Local energies for hard-core bosons on a graph of six sites and nine bonds

The bonds ⟨ij⟩ are 1–2, 1–3, 1–4, 2–5, 3–4, 3–6, 4–5, 4–6, 5–6. N bosons, at most one to a site, have H = Σ [V nᵢnⱼ − t(bᵢ†bⱼ + bⱼ†bᵢ)]. Enclose the lowest eigenvalue E₀ for
  (a) N = 2; t = 1; V = 6
  (b) N = 2; t = 2 on 3–4, 4–6 and 1 elsewhere; V = −2 on 3–6 and 4 elsewhere
  (c) N = 2; t = 1 on 1–2, 1–4, 2–5, 4–5 and 2 elsewhere; V = −2 on 1–2, 2–5, 3–4, 4–6 and 4 elsewhere

Bounds are rounded outwards (lower ones down, upper ones up). Percentages come from the rounded numbers as printed.

(a) No off-diagonal element is positive, so by Perron–Frobenius some ground state is nonnegative and has every symmetry. Up to the site permutation (1 5)(3 6), the amplitudes (with their weights) are ψ₁ on 110000 (2), ψ₂ on 101000 (2), ψ₃ on 100100 (2), ψ₄ on 100010 (1), ψ₅ on 100001 (2), ψ₆ on 011000 (2), ψ₇ on 010100 (1), ψ₈ on 001100 (2), ψ₉ on 001001 (1). The weight w counts the configurations that share an amplitude. H is symmetric for the squared norm Σ wψ², and ⟨H⟩ = Σ wψ(Hψ)/Σ wψ². On the amplitudes, H acts as
  (Hψ)₁ = 6ψ₁ − ψ₄ − ψ₆ − ψ₇
  (Hψ)₂ = 6ψ₂ − ψ₃ − ψ₅ − ψ₆ − ψ₈
  (Hψ)₃ = −ψ₂ + 6ψ₃ − ψ₄ − ψ₅ − ψ₇ − ψ₈
  (Hψ)₄ = −2ψ₁ − 2ψ₃ − 2ψ₅
  (Hψ)₅ = −ψ₂ − ψ₃ − ψ₄ − ψ₆ − ψ₈ − ψ₉
  (Hψ)₆ = −ψ₁ − ψ₂ − ψ₅ − ψ₆ − ψ₇
  (Hψ)₇ = −2ψ₁ − 2ψ₃ − 2ψ₆
  (Hψ)₈ = −ψ₂ − ψ₃ − ψ₅ + 5ψ₈ − ψ₉
  (Hψ)₉ = −2ψ₅ − 2ψ₈ + 6ψ₉
The row sums are 3, 2, 1, −6, −6, −5, −6, 1, 2, so E₀ ≥ −6 (Gershgorin).

For any positive ψ, the lowest level is a weighted average of the entry-by-entry ratios Hψ/ψ, as the overlap of ψ with that nonnegative ground state shows. So the least ratio is a lower bound (Barta), while ⟨H⟩ is an upper bound. ψ = (2, 2, 3, 6, 6, 6, 6, 2, 2) gives Hψ = (−6, −5, −4, −22, −21, −22, −22, −3, −4), with ratios of about −3, −2.5, −1.33, −3.67, −3.5, −3.67, −3.67, −1.5, −2. The least gives E₀ ≥ −11/3 ≥ −3.6667, and ⟨H⟩ = (−24 − 20 − 24 − 132 − 252 − 264 − 132 − 12 − 8)/(8 + 8 + 18 + 36 + 72 + 72 + 36 + 8 + 4) = −434/131 ≤ −3.3129.

ψ = (6, 5, 7, 17, 16, 18, 18, 4, 5) gives Hψ = (−17, −15, −18, −58, −56, −63, −62, −13, −10), with ratios of about −2.83, −3, −2.57, −3.41, −3.5, −3.5, −3.44, −3.25, −2. The least gives E₀ ≥ −7/2 = −3.5, and ⟨H⟩ = (−204 − 150 − 252 − 986 − 1792 − 2268 − 1116 − 104 − 50)/(72 + 50 + 98 + 289 + 512 + 648 + 324 + 32 + 25) = −3461/1025 ≤ −3.3765.

Hence −3.5 ≤ E₀ ≤ −3.3765, a gap of 3.7% of the trial energy's depth below the best unsymmetrized configuration (at 0). Numerically (uncertified) E₀ ≈ −3.3861, so the lower bound has 92% of the slack.

(b) Now
  (Hψ)₁ = 4ψ₁ − ψ₄ − ψ₆ − ψ₇
  (Hψ)₂ = 4ψ₂ − 2ψ₃ − ψ₅ − ψ₆ − ψ₈
  (Hψ)₃ = −2ψ₂ + 4ψ₃ − ψ₄ − 2ψ₅ − ψ₇ − ψ₈
  (Hψ)₄ = −2ψ₁ − 2ψ₃ − 2ψ₅
  (Hψ)₅ = −ψ₂ − 2ψ₃ − ψ₄ − ψ₆ − ψ₈ − ψ₉
  (Hψ)₆ = −ψ₁ − ψ₂ − ψ₅ − ψ₆ − 2ψ₇
  (Hψ)₇ = −2ψ₁ − 2ψ₃ − 4ψ₆
  (Hψ)₈ = −ψ₂ − ψ₃ − ψ₅ + 3ψ₈ − 2ψ₉
  (Hψ)₉ = −2ψ₅ − 4ψ₈ − 2ψ₉
The row sums are 1, −1, −3, −6, −7, −6, −8, −2, −8, so E₀ ≥ −8.

ψ = (2, 2, 3, 4, 5, 5, 6, 3, 6) gives Hψ = (−7, −11, −15, −20, −26, −26, −30, −13, −34), with ratios of about −3.5, −5.5, −5, −5, −5.2, −5.2, −5, −4.33, −5.67. The least gives E₀ ≥ −17/3 ≥ −5.6667, and ⟨H⟩ = (−28 − 44 − 90 − 80 − 260 − 260 − 180 − 78 − 204)/(8 + 8 + 18 + 16 + 50 + 50 + 36 + 18 + 36) = −51/10 = −5.1.

ψ = (4, 5, 7, 9, 12, 12, 14, 7, 16) gives Hψ = (−19, −25, −36, −46, −63, −61, −70, −35, −84), with ratios of about −4.75, −5, −5.14, −5.11, −5.25, −5.08, −5, −5, −5.25. The least gives E₀ ≥ −21/4 = −5.25, and ⟨H⟩ = (−152 − 250 − 504 − 414 − 1512 − 1464 − 980 − 490 − 1344)/(32 + 50 + 98 + 81 + 288 + 288 + 196 + 98 + 256) = −7110/1387 ≤ −5.1261.

Hence −5.25 ≤ E₀ ≤ −5.1261, a gap of 4.0% of the trial energy's depth below the best unsymmetrized configuration (at −2). Numerically E₀ ≈ −5.1309, so the lower bound has 96% of the slack.

(c) Now
  (Hψ)₁ = −2ψ₁ − ψ₄ − 2ψ₆ − ψ₇
  (Hψ)₂ = 4ψ₂ − 2ψ₃ − 2ψ₅ − ψ₆ − ψ₈
  (Hψ)₃ = −2ψ₂ + 4ψ₃ − ψ₄ − 2ψ₅ − ψ₇ − 2ψ₈
  (Hψ)₄ = −2ψ₁ − 2ψ₃ − 4ψ₅
  (Hψ)₅ = −2ψ₂ − 2ψ₃ − 2ψ₄ − ψ₆ − ψ₈ − 2ψ₉
  (Hψ)₆ = −2ψ₁ − ψ₂ − ψ₅ − 2ψ₆ − 2ψ₇
  (Hψ)₇ = −2ψ₁ − 2ψ₃ − 4ψ₆
  (Hψ)₈ = −ψ₂ − 2ψ₃ − ψ₅ − 4ψ₈ − 2ψ₉
  (Hψ)₉ = −4ψ₅ − 4ψ₈ + 4ψ₉
The row sums are −6, −2, −4, −8, −10, −8, −8, −10, −4, so E₀ ≥ −10.

ψ = (3, 2, 3, 4, 4, 3, 3, 5, 3) gives Hψ = (−19, −14, −17, −28, −32, −24, −24, −38, −24), with ratios of about −6.33, −7, −5.67, −7, −8, −8, −8, −7.6, −8. The least gives E₀ ≥ −8, and ⟨H⟩ = (−114 − 56 − 102 − 112 − 256 − 144 − 72 − 380 − 72)/(18 + 8 + 18 + 16 + 32 + 18 + 9 + 50 + 9) = −654/89 ≤ −7.3483.

ψ = (8, 6, 8, 12, 13, 10, 10, 16, 10) gives Hψ = (−58, −44, −60, −84, −98, −75, −72, −119, −76), with ratios of about −7.25, −7.33, −7.5, −7, −7.54, −7.5, −7.2, −7.44, −7.6. The least gives E₀ ≥ −38/5 = −7.6, and ⟨H⟩ = (−928 − 528 − 960 − 1008 − 2548 − 1500 − 720 − 3808 − 760)/(128 + 72 + 128 + 144 + 338 + 200 + 100 + 512 + 100) = −6380/861 ≤ −7.4099.

Hence −7.6 ≤ E₀ ≤ −7.4099, a gap of 3.5% of the trial energy's depth below the best unsymmetrized configuration (at −2). Numerically E₀ ≈ −7.4143, so the lower bound has 98% of the slack.